A one-dimensional cluster A₃B with contact forces

The real line holds three bosons A of mass 1 and one particle B of mass 2. H = Σpᵢ²/2mᵢ + Σgᵢⱼδ(xᵢ − xⱼ) over six pairs (ħ = 1), where g(AA) = −1 and g(AB) = −1. Is A₃B stable, and where is the bottom E of its spectrum?

Decimal bounds, including those on the margin of stability, are rounded outwards (lower ones down, upper ones up). Percentages come from the printed bounds.

A pair of reduced mass μ has the cusp exp(−κ|x|), with κ = −μg: κ(AA) = 1 × 1/2 = 1/2 and κ(AB) = 1 × 2/3 = 2/3. So A₂ is bound at −½ × 1/2 × 1 = −1/4 and AB is bound at −½ × 2/3 × 1 = −1/3.

Hall–Post: the internal kinetic energy is the sum of the pairs' relative ones with weights (mᵢ + mⱼ)/5, and each weight divides that pair's energy. That gives E ≥ −3 × (1/4)/(2/5) − 3 × (1/3)/(3/5) = −85/24 ≥ −3.5417.

Barta: E is at least the least Hψ/ψ of any positive ψ. The product ψ of the six cusps cancels every δ, and decays in each gap at the rate a = Σκ of the pairs spanning it. With vᵢ = −∂ᵢ ln ψ/mᵢ, the two orderings up to reflection have
ordering | a | v | Hψ/ψ = −Σ½mv² | probability
AAAB | 5/3, 7/3, 2 | −5/3, −2/3, 1/3, 1 | −25/18 − 2/9 − 1/18 − 1 = −8/3 | 5/11
AABA | 5/3, 7/3, 5/3 | −5/3, −2/3, 1/3, 5/3 | −25/18 − 2/9 − 1/9 − 25/18 = −28/9 | 6/11
The least value, in AABA, proves E ≥ −28/9 ≥ −3.1112. The probabilities go as 1/Πa, and averaging gives E ≤ −32/11 ≤ −2.9090.

The v need not be a gradient. Squaring ∂ᵢ + mᵢvᵢ proves E ≥ −max Σ½mv² whenever the separation speeds of two neighbours, before and after their exchange, add up to at least −2g: 2 for AA and 2 for AB. The optimum rounds to this, with v reversed and negated in mirror images.
ordering | v | Σ½mv²
AAAB | −1.72, −0.72, 0.28, 1.07 | 2.9225
AABA | −1.64, −0.64, 0.36, 1.57 | 2.91165
In AABA, for instance, AA has 2 × 1 = 2, AB has 1 + 1 = 2 with ABAA and BA has 1.21 + 0.79 = 2 with AAAB. Hence E ≥ −2.9225.

For an upper bound, let the rate in a gap depend freely on the two groups that it separates: a = 1.6 for A–A₂B, 2.1 for B–A₃ and 2.3 for A₂–AB.
ordering | probability | v | Σ½mv² | contacts Σga
AAAB | 0.4324 | −1.6, −0.7, 0.2, 1.05 | 2.648 | −1.6 − 2.3 − 2.1 = −6
AABA | 0.5676 | −1.6, −0.7, 0.35, 1.6 | 2.928 | −1.6 − 2.3 − 1.6 = −5.5
The unrounded entries give E ≤ −2.9097, and sums of 3, 8 and 24 such functions, with identical particles told apart and then symmetrized, give −2.9129, −2.9136 and −2.9138 (0.86 s).

Against E ≤ −2.9138, relative gaps are 22% for Hall–Post, 6.8% for Barta and 0.086% for the unrounded v, whose bound is −2.9163 (10 ms). Uncertified, the optimum's multipliers (and the trial state) give probability 0.577 (0.567) to AABA and 0.423 (0.433) to AAAB, while ⟨δ⟩ is 0.90 (0.90) for AA and 1.04 (1.05) for AB.

The same bound on the fragments gives thresholds of at least −1.2223 for A + A₂B, −1 for B + A₃ and −7/12 for A₂ + AB. So A₃B is stable, by at least 1.6915, or about 58% of |E|.